From DQ towards DQG, one inequality at a time: the H₈²⁺ zigzag at 2 Å, (6e, 8o)

The 8 protons lie in order along a strip of equilateral triangles with the side 2 Å. H is the Coulomb Hamiltonian of 6 electrons in the 8 natural orbitals of a ¹Ag CASSCF/6-31G solution. This finite model is defined by its integrals in double precision, and its lower bounds say nothing about the continuum.

Orbitals (C2h labels; main atomic weights):
1 (ag): σ; H3/H6 1s 35%, H2/H7 1s 27%, H4/H5 1s 19%
2 (bu): σ; H3/H6 1s 37%, H2/H7 1s 36%
3 (ag): σ; H4/H5 1s 66%, H1/H8 1s 26%
4 (bu): σ*; H4/H5 1s 79%, H1/H8 1s 16%
5 (ag): σ*; H2/H7 1s 64%, H3/H6 1s 22%
6 (bu): σ*; H2/H7 1s 55%, H3/H6 1s 38%
7 (bu): σ*; H1/H8 1s 61%, H3/H6 1s 23%
8 (ag): σ*; H3/H6 1s 43%, H1/H8 1s 42%

The determinant Φ with occupations |22200000⟩ lies at −2.8980 hartree. E is H's lowest singlet eigenvalue, in millihartree (mEh) from there, and −E will be called the correlation energy. Starting from the DQ lower bound, how much does each short violated inequality of type G buy?

Energy bounds are rounded outwards (lower ones down, upper ones up). The gaps and percentages that follow come from the printed numbers.

⟨H⟩ is linear in the one- and two-electron density matrices (the moments), so its minimum under conditions that every state obeys is a lower bound, here certified in interval arithmetic. The minimizing moments are called the optimum. With annihilators a, occupations n = a†a and their total N, ⟨B†B⟩ ≥ 0 for any linear combination B of monomials aa (D), a†a† (Q) or a†a (G). The moments are spin-invariant, and obey the sum rules ⟨X(N − 6)⟩ = ⟨XS_z⟩ = 0 for X = 1 or a†a.

Full CI (600 ¹Ag functions) gives a state Ψ with the leading weights |22200000⟩ 0.590, |22020000⟩ 0.141, |12110010⟩ 0.033, |11201100⟩ 0.029, |21110001⟩ 0.021, |11200011⟩ 0.013 and occupations 1.787, 1.769, 1.518, 0.459, 0.143, 0.128, 0.110, 0.085. With such a weight, Φ may lie well above the Hartree–Fock determinant, which would make relative gaps look smaller. Another singlet lies only about 63 mEh higher, so an optimum may resemble a mixture of states more than Ψ. Ψ proves E ≤ −224.2 and is numerically exact, so a lower bound's gap to that is its own slack. DQ gives E ≥ −843.1, a gap of 276% of the correlation energy, and DQG gives E ≥ −256.1 (14%, in 0.7 s). Each step below finds a few monomials that expose a violation in the last optimum, imposes the condition on all their combinations (a small block of its matrix), and minimizes again. Progress is given as a share of the way from DQ to DQG. Moments are uncertified, and those of the DQ optimum include the occupations 1.027, 1.019, 0.928, 0.817, 0.838, 0.821, 0.267, 0.283.

Step 1. The optimum violates G on orbitals 1, 2 [σ]. Take B₁ = a†₂↓a₁↓ and B₂ = a†₁↑a₂↑.
rounded mean of | Ψ | DQ
B₁†B₁ = n₁↓(1−n₂↓) = n₁↓ − n₁↓n₂↓ | 0.103 | −0.057
B₂†B₂ = (1−n₁↑)n₂↑ = n₂↑ − n₁↑n₂↑ | 0.095 | −0.061
B₁†B₂ = a†₁↓a₂↓a†₁↑a₂↑ = a†₁↑a†₁↓a₂↓a₂↑ | 0.033 | −0.503
The last column's −0.061 for B₂ is already impossible, and the cross term makes it worse. For B = B₁ + B₂, ⟨B†B⟩ = −0.057 − 0.061 − 2×0.503 = −1.124, against 0.264 in Ψ. Then E ≥ −842.2, up by 0.9, and 0.2% of the way.

Step 2. The optimum violates G on orbitals 2 [σ] and 4, 6 [σ*]. Take B₁ = a†₆↑a₄↓ and B₂ = a†₂↑a₄↓.
rounded mean of | Ψ | after step 1
B₁†B₁ = n₄↓(1−n₆↑) = n₄↓ − n₄↓n₆↑ | 0.211 | 0.024
B₂†B₂ = (1−n₂↑)n₄↓ = n₄↓ − n₂↑n₄↓ | 0.029 | 0.014
B₁†B₂ = −n₄↓a†₂↑a₆↑ | 0.002 | −0.313
In the last column the cross term's size exceeds the Cauchy–Schwarz limit √(0.024×0.014) = 0.018. For B = B₁ + B₂, ⟨B†B⟩ = 0.024 + 0.014 − 2×0.313 = −0.588, against 0.244 in Ψ. Then E ≥ −841.9, up by 0.3, and 0.2% of the way.

Step 3. The optimum violates G on orbitals 1 [σ] and 4, 5 [σ*]. Take B₁ = a†₁↑a₄↑ and B₂ = a†₅↑a₄↑.
rounded mean of | Ψ | after step 2
B₁†B₁ = (1−n₁↑)n₄↑ = n₄↑ − n₁↑n₄↑ | 0.044 | 0.225
B₂†B₂ = n₄↑(1−n₅↑) = n₄↑ − n₄↑n₅↑ | 0.217 | −0.026
B₁†B₂ = −n₄↑a†₅↑a₁↑ | −0.001 | 0.238
The last column's −0.026 for B₂ is already impossible, and the cross term makes it worse. For B = B₁ − B₂, ⟨B†B⟩ = 0.225 − 0.026 − 2×0.238 = −0.277, against 0.263 in Ψ. Then E ≥ −841.5, up by 0.4, and 0.3% of the way.

Step 4. The optimum violates G on orbitals 2, 3 [σ] and 4, 5, 6 [σ*]. Take B₁ = a†₅↑a₃↓, B₂ = a†₆↑a₄↓ and B₃ = a†₂↑a₄↓.
rounded mean of | Ψ | after step 3
B₁†B₁ = n₃↓(1−n₅↑) = n₃↓ − n₃↓n₅↑ | 0.709 | 0.269
B₂†B₂ = n₄↓(1−n₆↑) = n₄↓ − n₄↓n₆↑ | 0.211 | 0.168
B₃†B₃ = (1−n₂↑)n₄↓ = n₄↓ − n₂↑n₄↓ | 0.029 | 0.157
B₁†B₂ = a†₃↓a₅↑a†₆↑a₄↓ = −a†₃↓a†₆↑a₅↑a₄↓ | 0.000 | −0.286
B₁†B₃ = a†₃↓a₅↑a†₂↑a₄↓ = a†₂↑a†₃↓a₅↑a₄↓ | 0.026 | −0.268
B₂†B₃ = −n₄↓a†₂↑a₆↑ | 0.002 | −0.162
For B = B₁ + B₂ + B₃, the last column gives ⟨B†B⟩ = 0.269 + 0.168 + 0.157 − 2×0.286 − 2×0.268 − 2×0.162 = −0.838, against 1.005 in Ψ. Then E ≥ −836.3, up by 5.2, and 1.2% of the way.

Step 5. The optimum violates G on orbitals 1, 2, 3 [σ] and 4 [σ*]. Take B₁ = a†₃↓a₄↓ and B₂ = a†₁↑a₂↑.
rounded mean of | Ψ | after step 4
B₁†B₁ = (1−n₃↓)n₄↓ = n₄↓ − n₃↓n₄↓ | 0.192 | 0.266
B₂†B₂ = (1−n₁↑)n₂↑ = n₂↑ − n₁↑n₂↑ | 0.095 | 0.214
B₁†B₂ = a†₄↓a₃↓a†₁↑a₂↑ = a†₁↑a†₄↓a₃↓a₂↑ | 0.001 | −0.482
In the last column the cross term's size exceeds the Cauchy–Schwarz limit √(0.266×0.214) = 0.239. For B = B₁ + B₂, ⟨B†B⟩ = 0.266 + 0.214 − 2×0.482 = −0.484, against 0.289 in Ψ. Then E ≥ −835.4, up by 0.9, and 1.3% of the way.

Step 6. The optimum violates G on orbitals 1, 2, 3 [σ] and 4 [σ*]. Take B₁ = a†₂↓a₁↓, B₂ = a†₃↓a₄↓ and B₃ = a†₁↑a₂↑.
rounded mean of | Ψ | after step 5
B₁†B₁ = n₁↓(1−n₂↓) = n₁↓ − n₁↓n₂↓ | 0.103 | 0.309
B₂†B₂ = (1−n₃↓)n₄↓ = n₄↓ − n₃↓n₄↓ | 0.192 | 0.299
B₃†B₃ = (1−n₁↑)n₂↑ = n₂↑ − n₁↑n₂↑ | 0.095 | 0.284
B₁†B₂ = a†₁↓a₂↓a†₃↓a₄↓ = a†₁↓a†₃↓a₄↓a₂↓ | 0.000 | −0.200
B₁†B₃ = a†₁↓a₂↓a†₁↑a₂↑ = a†₁↑a†₁↓a₂↓a₂↑ | 0.033 | −0.296
B₂†B₃ = a†₄↓a₃↓a†₁↑a₂↑ = a†₁↑a†₄↓a₃↓a₂↑ | 0.001 | −0.291
For B = B₁ + B₂ + B₃, the last column gives ⟨B†B⟩ = 0.309 + 0.299 + 0.284 − 2×0.200 − 2×0.296 − 2×0.291 = −0.682, against 0.458 in Ψ. Then E ≥ −834.4, up by 1.0, and 1.5% of the way.

Step 7. The optimum violates G on orbitals 1, 2 [σ] and 5, 6 [σ*]. Take B₁ = a†₁↑a₆↑ and B₂ = a†₂↓a₅↓.
rounded mean of | Ψ | after step 6
B₁†B₁ = (1−n₁↑)n₆↑ = n₆↑ − n₁↑n₆↑ | 0.028 | 0.164
B₂†B₂ = (1−n₂↓)n₅↓ = n₅↓ − n₂↓n₅↓ | 0.040 | 0.118
B₁†B₂ = a†₆↑a₁↑a†₂↓a₅↓ = −a†₂↓a†₆↑a₅↓a₁↑ | 0.000 | 0.342
In the last column the cross term's size exceeds the Cauchy–Schwarz limit √(0.164×0.118) = 0.139. For B = B₁ − B₂, ⟨B†B⟩ = 0.164 + 0.118 − 2×0.342 = −0.402, against 0.068 in Ψ. Then E ≥ −834.0, up by 0.4, and 1.6% of the way.

Step 8. The optimum violates G on orbitals 1, 2 [σ] and 7, 8 [σ*]. Take B₁ = a†₁↑a₈↑ and B₂ = a†₂↓a₇↓.
rounded mean of | Ψ | after step 7
B₁†B₁ = (1−n₁↑)n₈↑ = n₈↑ − n₁↑n₈↑ | 0.014 | −0.009
B₂†B₂ = (1−n₂↓)n₇↓ = n₇↓ − n₂↓n₇↓ | 0.019 | −0.013
B₁†B₂ = a†₈↑a₁↑a†₂↓a₇↓ = −a†₂↓a†₈↑a₇↓a₁↑ | 0.000 | 0.182
The last column's −0.013 for B₂ is already impossible, and the cross term makes it worse. For B = B₁ − B₂, ⟨B†B⟩ = −0.009 − 0.013 − 2×0.182 = −0.386, against 0.033 in Ψ. Then E ≥ −831.7, up by 2.3, and 1.9% of the way.

Step 9. The optimum violates G on orbitals 1, 2 [σ] and 4, 5 [σ*]. Take B₁ = a†₁↑a₂↑, B₂ = a†₄↓a₅↓ and B₃ = a†₅↑a₄↑.
rounded mean of | Ψ | after step 8
B₁†B₁ = (1−n₁↑)n₂↑ = n₂↑ − n₁↑n₂↑ | 0.095 | 0.274
B₂†B₂ = (1−n₄↓)n₅↓ = n₅↓ − n₄↓n₅↓ | 0.059 | 0.221
B₃†B₃ = n₄↑(1−n₅↑) = n₄↑ − n₄↑n₅↑ | 0.217 | 0.173
B₁†B₂ = a†₂↑a₁↑a†₄↓a₅↓ = a†₂↑a†₄↓a₅↓a₁↑ | −0.008 | −0.147
B₁†B₃ = a†₂↑a₁↑a†₅↑a₄↑ = a†₂↑a†₅↑a₄↑a₁↑ | −0.011 | −0.259
B₂†B₃ = a†₅↓a₄↓a†₅↑a₄↑ = a†₅↑a†₅↓a₄↓a₄↑ | 0.008 | −0.229
For B = B₁ + B₂ + B₃, the last column gives ⟨B†B⟩ = 0.274 + 0.221 + 0.173 − 2×0.147 − 2×0.259 − 2×0.229 = −0.602, against 0.349 in Ψ. Then E ≥ −830.2, up by 1.5, and 2.2% of the way.

Step 10. The optimum violates G on orbitals 1, 2 [σ] and 4, 5 [σ*]. Take B₁ = a†₄↓a₅↓, B₂ = a†₂↓a₅↓ and B₃ = a†₁↑a₄↑.
rounded mean of | Ψ | after step 9
B₁†B₁ = (1−n₄↓)n₅↓ = n₅↓ − n₄↓n₅↓ | 0.059 | 0.248
B₂†B₂ = (1−n₂↓)n₅↓ = n₅↓ − n₂↓n₅↓ | 0.040 | 0.152
B₃†B₃ = (1−n₁↑)n₄↑ = n₄↑ − n₁↑n₄↑ | 0.044 | 0.124
B₁†B₂ = −n₅↓a†₂↓a₄↓ | 0.000 | 0.147
B₁†B₃ = a†₅↓a₄↓a†₁↑a₄↑ = a†₁↑a†₅↓a₄↓a₄↑ | 0.001 | 0.212
B₂†B₃ = a†₅↓a₂↓a†₁↑a₄↑ = −a†₁↑a†₅↓a₄↑a₂↓ | 0.004 | −0.182
For B = B₁ − B₂ − B₃, the last column gives ⟨B†B⟩ = 0.248 + 0.152 + 0.124 − 2×0.147 − 2×0.212 − 2×0.182 = −0.558, against 0.149 in Ψ. Then E ≥ −828.6, up by 1.6, and 2.5% of the way.

Some later steps, taken in the same way:
step | type | the block's lowest eigenvalue | E ≥ | of the way | gap over −E
15 | G | −0.10 | −823.6 | 3.3% | 267%
20 | G | −0.084 | −819.9 | 4.0% | 266%
30 | G | −0.064 | −811.2 | 5.4% | 262%
40 | G | −0.038 | −805.5 | 6.4% | 259%

At step 10, withdrawing the block of step 1, 2, 3, 4, 5, 6, 7, 8, 9 or 10 would cost under 0.1, under 0.1, under 0.1, 8.1, under 0.1, 6.2, 1.5, 3.0, 1.7 or 1.6 mEh. After step 40, the whole matrix still has an eigenvalue of −1.6 in G.